Bounds from closed walks for the Hubbard model on a chain with four-rings and five sites per cell at n = 1

Spin-½ electrons move on an infinite one-dimensional lattice with sites A, B, C, D and E in each cell. Each cell's bonds, with the far end's cell offset in brackets, are of four types:
  α: A–D, D–E
  β: B–C
  γ: C–D
  δ: B–C(1), C–B(1)
Coordination numbers are 1 for A and E, 3 for B and D, and 4 for C.

  H = −Σ_bonds t T_ij + Σ_sites U d_i,

with T_ij = Σ_σ (c†_iσ c_jσ + h.c.), n_i = n_i↑ + n_i↓ and d_i = n_i↑ n_i↓. Here t = 1 and U = 8. There is n = 1 electron per site, and e is the ground-state energy per site. What do closed walks prove about e and ⟨d⟩?

Bounds are rounded outwards (lower ones down, upper ones up), and a tiny safety margin can shift even round values. Gaps come from the printed bounds, as does the percentage after “at least”, which is rounded down.

The Langer–Mattis bound. The lattice is bipartite, with A, C and E on one side and B and D on the other, so averaging over particle–hole conjugation makes every ⟨n_iσ⟩ = ½. Then b_iσ = (2n_i,−σ − 1)c_iσ has {b, b†} = 1 and ⟨{c, b†}⟩ = 0, so c and b obey Pauli's principle as two orbitals would. Since d = (c†b + b†c)/4 + n_σ/2, H is quadratic in them apart from U/4 per site, and a level ε of the hopping matrix gives the block [[ε, 1], [1, 0]] for each spin. Filling the negative levels gives
  e ≥ 2 − avg √(ε² + 4),
where avg is the mean over that matrix's spectrum. The Fermi sea in a staggered magnetic field ±Δ has ⟨d_i⟩ = ¼ − m_i², m_i being its staggered shift of ⟨n_i↑⟩. With |U|m² ≥ 2Δm − Δ²/|U|,
  e ≤ 2 + Δ²/8 − avg √(ε² + Δ²).

At wave number k the levels solve ε⁵ − (6 + 4 cos k + 2 cos 2k)ε³ + (6 + 8 cos k + 4 cos 2k)ε = 0. Let w count the walks of j steps to each site. Then Σw², averaged over the start, is M_2j = avg ε^2j.
  From A (and likewise E), by j:
    1: 1 on D. Σw² = 1.
    2: 1 on A, C, E. Σw² = 3.
    3: 3 on D; 1 on B(−1), B, B(1). Σw² = 12.
    4: 6 on C; 3 on A, E; 2 on C(−1), C(1); 1 on C(−2), C(2). Σw² = 64.
    5: 12 on D; 10 on B; 9 on B(−1), B(1); 3 on B(−2), B(2); 2 on D(−1), D(1); 1 on B(−3), D(−2), D(2), B(3). Σw² = 436.
    6: 40 on C; 24 on C(−1), C(1); 14 on C(−2), C(2); 12 on A, E; 4 on C(−3), C(3); 2 on A(−1), E(−1), A(1), E(1); 1 on C(−4), A(−2), E(−2), A(2), E(2), C(4). Σw² = 3486.
  From B, by j:
    1: 1 on C(−1), C, C(1). Σw² = 3.
    2: 3 on B; 2 on B(−1), B(1); 1 on B(−2), D(−1), D, D(1), B(2). Σw² = 22.
    3: 8 on C; 7 on C(−1), C(1); 3 on C(−2), C(2); 1 on C(−3), A(−1), E(−1), A, E, A(1), E(1), C(3). Σw² = 188.
    4: 22 on B; 18 on B(−1), B(1); 11 on B(−2), B(2); 10 on D; 9 on D(−1), D(1); 4 on B(−3), B(3); 3 on D(−2), D(2); 1 on B(−4), D(−3), D(3), B(4). Σw² = 1690.
  From C, by j:
    1: 1 on B(−1), B, D, B(1). Σw² = 4.
    2: 4 on C; 2 on C(−1), C(1); 1 on C(−2), A, E, C(2). Σw² = 28.
    3: 8 on B; 7 on B(−1), B(1); 6 on D; 3 on B(−2), B(2); 2 on D(−1), D(1); 1 on B(−3), D(−2), D(2), B(3). Σw² = 228.
    4: 28 on C; 20 on C(−1), C(1); 12 on C(−2), C(2); 6 on A, E; 4 on C(−3), C(3); 2 on A(−1), E(−1), A(1), E(1); 1 on C(−4), A(−2), E(−2), A(2), E(2), C(4). Σw² = 1998.
  From D, by j:
    1: 1 on A, C, E. Σw² = 3.
    2: 3 on D; 1 on B(−1), B, B(1). Σw² = 12.
    3: 6 on C; 3 on A, E; 2 on C(−1), C(1); 1 on C(−2), C(2). Σw² = 64.
    4: 12 on D; 10 on B; 9 on B(−1), B(1); 3 on B(−2), B(2); 2 on D(−1), D(1); 1 on B(−3), D(−2), D(2), B(3). Σw² = 436.
    5: 40 on C; 24 on C(−1), C(1); 14 on C(−2), C(2); 12 on A, E; 4 on C(−3), C(3); 2 on A(−1), E(−1), A(1), E(1); 1 on C(−4), A(−2), E(−2), A(2), E(2), C(4). Σw² = 3486.
Carried on to j = 6, this gives M_2 = (2 × 1 + 3 + 4 + 3)/5 = 2.4, M_4 = (2 × 3 + 22 + 28 + 12)/5 = 13.6, M_6 = (2 × 12 + 188 + 228 + 64)/5 = 100.8, M_8 = (2 × 64 + 1690 + 1998 + 436)/5 = 850.4, M_10 = 7638.4 and M_12 = 70868.8.

In x = ε², the square root has negative even derivatives and positive odd ones. So Gauss's quadrature overestimates its mean, and Radau's, with an extra node at x = 0, underestimates it.
  One Gauss node, at M_2: e ≥ 2 − √(2.4 + 4) ≥ −0.5299.
  One Radau node, at M_4/M_2 = 17/3 with weight M_2²/M_4 = 36/85, and Δ = 3.7: 2 + 1.71125 − (49/85) × 3.7 − (36/85)√(17/3 + 13.69) gives e ≤ −0.2850.
More nodes are zeros of the orthogonal polynomials P_(j+1) = εP_j − a_j P_(j−1), with a_j = 2.4, 49/15, 445/147, 13389/4361, 655669/397207, ≈3.0775. Numbers marked ≈ are rounded from exact fractions, which the later steps use. An equation with ≈ has rounded coefficients, and the nodes solve the exact one. Each sum is of weight × square root, and its bound is certified from unrounded values.
  Gauss, to M_6: 49x² − 426x + 356 = 0 at 0.93658 and 7.75730; 0.78544 × 2.22184 + 0.21456 × 3.42889 ≈ 2.48082, so e ≥ −0.4809.
  Radau, to M_8, Δ = 3.7: 89x² − 1047x + 2195 = 0 at 2.73000 and 9.03405; 0.40665 × 3.70000 + 0.46959 × 4.05216 + 0.12376 × 4.76697 ≈ 3.99742, so e ≤ −0.2861.
  Gauss, to M_10: 4463x³ − 59870x² + 174119x − 53524 = 0 at 0.34795, 3.66670 and 9.40010; 0.55612 × 2.08517 + 0.34290 × 2.76888 + 0.10098 × 3.66061 ≈ 2.47870, so e ≥ −0.4787.
  Radau, to M_12, Δ = 3.7: x³ − 16.492x² + 75.218x − 87.894 ≈ 0 at 1.80408, 5.06016 and 9.62803; 0.35117 × 3.70000 + 0.39093 × 3.93625 + 0.17259 × 4.33015 + 0.08531 × 4.82887 ≈ 3.99742, so e ≤ −0.2861.
Walks of 16, 24 or 32 steps give −0.4787 ≤ e ≤ −0.2861, in <0.1 s. By Radau's rule the lower formula is at most −0.4786.

Anderson's bound instead spreads one cell of H − μN over equivalent terms of an operator h on the sites A0 B0 C0 D0 E0 B1, numbered from 1, and takes its lowest level over all particle numbers. Sites are named by position, so B1 is site B of cell 1. The best weights, at μ = 4, round to
  h = −2(T_14 + T_45)/2 − T_23 − T_34 − 2 T_36 + 16(d_1 + d_5)/2 − 0.23 d_2 + 8.23 d_6 + 8 d_3 + 8 d_4 − 8(n_1 + n_5)/2 + 0.12 n_2 − 4.12 n_6 − 4 n_3 − 4 n_4.
With 0, 1, 2, … electrons the lowest levels are about 0.00, −6.46, −11.98, −16.25, −20.08, −22.844, −22.840, −22.835, −20.07, −16.24, −11.98, −6.46, 0.00. The proved minimum gives e ≥ [−22.8445 + 4 × 5]/5 = −0.5689. A separate certificate, not shown, has less rounded coefficients, and its own minimum over all particle numbers gives −0.5681.
Below, U varies, and the best bounds' gap is relative to |upper bound|.
U | Langer–Mattis | cluster | upper bound | gap
2 | −0.9075 | −1.1328 | −0.7824 | 16%
4 | −0.7096 | −0.8721 | −0.5128 | 38%
8 | −0.4787 | −0.5681 | −0.2861 | 67%
16 | −0.2782 | −0.3161 | −0.1480 | 88%
32 | −0.1469 | −0.1629 | −0.0747 | 97%
The cluster is better in no row. At large U the two formulas tend to −4.8/|U| and −2.4/|U|.

At U = 8, a matrix-product state of bond dimension 100 improves the upper bound to −0.3477, so at least 31% of the gap between the two 32-step bounds lies on the upper side. Thus −0.4787 ≤ e ≤ −0.3477. The lower bound comes from walks of 32 steps, by a separate certificate that is not shown. Since e is concave in U with slope ⟨d⟩, the chord to U = 16 gives ⟨d⟩ ≥ (−0.2782 + 0.3477)/8 ≥ 0.008, and that to U = 4 gives ⟨d⟩ ≤ (−0.3477 + 0.7096)/4 ≤ 0.091. Uncertified, the lower formula's slope is 0.041, and the best trial state has 0.037.